Ground state of 6 logarithmic charges on the interval (−1, 1) beside 3 fixed charges

6 classical unit charges move on the interval (−1, 1), with the pair energy −ln|x − x′|. Each also has the energy U(x) = −ln|x + 1| − 2 ln|x| − 2 ln|x − 1|, from a charge 1 fixed at −1, a charge 2 fixed at 0 and a charge 2 fixed at 1. Find the lowest energy E₀, and how many charges lie on each side of 0.

Bounds, including the cost of any other n, are rounded outwards (lower ones down, upper ones up). Gaps come from the printed bounds.

With the order fixed, and the number n of charges left of 0, every term is convex, so the energy lies above its tangent plane and a stationary point is that sector's minimum. Following Stieltjes, let y = Π(x − x_i). The force on x_i from the other mobile charges is y″/(2y′), and must equal U′ = −1/(x + 1) − 2/x − 2/(x − 1). So (x³ − x)y″ + (10x² + 2x − 4)y′ vanishes at all 6 zeros of y, and is a multiple of y. The leading power fixes the factor as 90x + λ, with λ still free.

Moving 90xy to the left leaves a tridiagonal eigenvalue problem for λ:
1 ↦ −90x
x ↦ −80x² + 2x − 4
x² ↦ −68x³ + 4x² − 10x
x³ ↦ −54x⁴ + 6x³ − 18x²
x⁴ ↦ −38x⁵ + 8x⁴ − 28x³
x⁵ ↦ −20x⁶ + 10x⁵ − 40x⁴
x⁶ ↦ 12x⁶ − 54x⁵
The leading minors of λ minus this matrix, by the three-term recursion, are
λ
λ² − 2λ − 360
λ³ − 6λ² − 1152λ + 1440
λ⁴ − 12λ³ − 2340λ² + 10800λ + 432000
λ⁵ − 20λ⁴ − 3756λ³ + 38592λ² + 2087424λ − 5633280
λ⁶ − 30λ⁵ − 5076λ⁴ + 94392λ³ + 5258304λ² − 42923520λ − 600307200
λ⁷ − 42λ⁶ − 5796λ⁵ + 176904λ⁴ + 8182080λ³ − 147702528λ² − 2339642880λ + 13287628800

The last has 7 real roots. Each gives a y with a different n, as isolating its zeros in interval arithmetic shows, so every sector is covered. Σx and E use the unrounded zeros.
λ | Σx | zeros | n | E, at least
−58.792 | −3.54 | −0.955, −0.853, −0.705, −0.527, −0.338, −0.161 | 6 | 27.4535
−35.804 | −2.39 | −0.947, −0.829, −0.656, −0.449, −0.231, 0.723 | 5 | 20.6619
−15.06 | −1.353 | −0.938, −0.798, −0.593, −0.342, 0.525, 0.792 | 4 | 17.3589
4.684 | −0.366 | −0.925, −0.754, −0.496, 0.361, 0.619, 0.83 | 3 | 17.170660
25.284 | 0.664 | −0.904, −0.677, 0.243, 0.467, 0.68, 0.857 | 2 | 20.0625
48.082 | 1.804 | −0.86, 0.168, 0.35, 0.543, 0.726, 0.877 | 1 | 26.3201
73.605 | 3.08 | 0.121, 0.265, 0.432, 0.604, 0.763, 0.894 | 0 | 36.4851
Each sector attains its E, so 17.170660 ≤ E₀ ≤ 17.170661, with n = 3. Any other n costs at least 0.18 more. For n = 3, y ≈ x⁶ + 0.3658x⁵ − 1.370x⁴ − 0.3551x³ + 0.5572x² + 0.07513x − 0.06415.

Cluster bounds, for comparison. Averaging over all subsets of m charges, E is 30/(m(m − 1)) times the mean energy of a subset in the weaker field tU, with t = (m − 1)/5. The same equation gives a subset's minimum. The last column is the gap per pair, relative to the unit coupling.
m | t | best positions | minimum | factor | lower bound | gap
2 | 1/5 | −0.85, 0.7 | 0.27824 | 15 | 4.173 | 87%
3 | 2/5 | −0.906, −0.473, 0.715 | 2.29258 | 5 | 11.462 | 38%
4 | 3/5 | −0.906, −0.582, 0.436, 0.797 | 5.66607 | 5/2 | 14.165 | 20%
5 | 4/5 | −0.926, −0.727, −0.429, 0.49, 0.795 | 10.48423 | 3/2 | 15.726 | 9.6%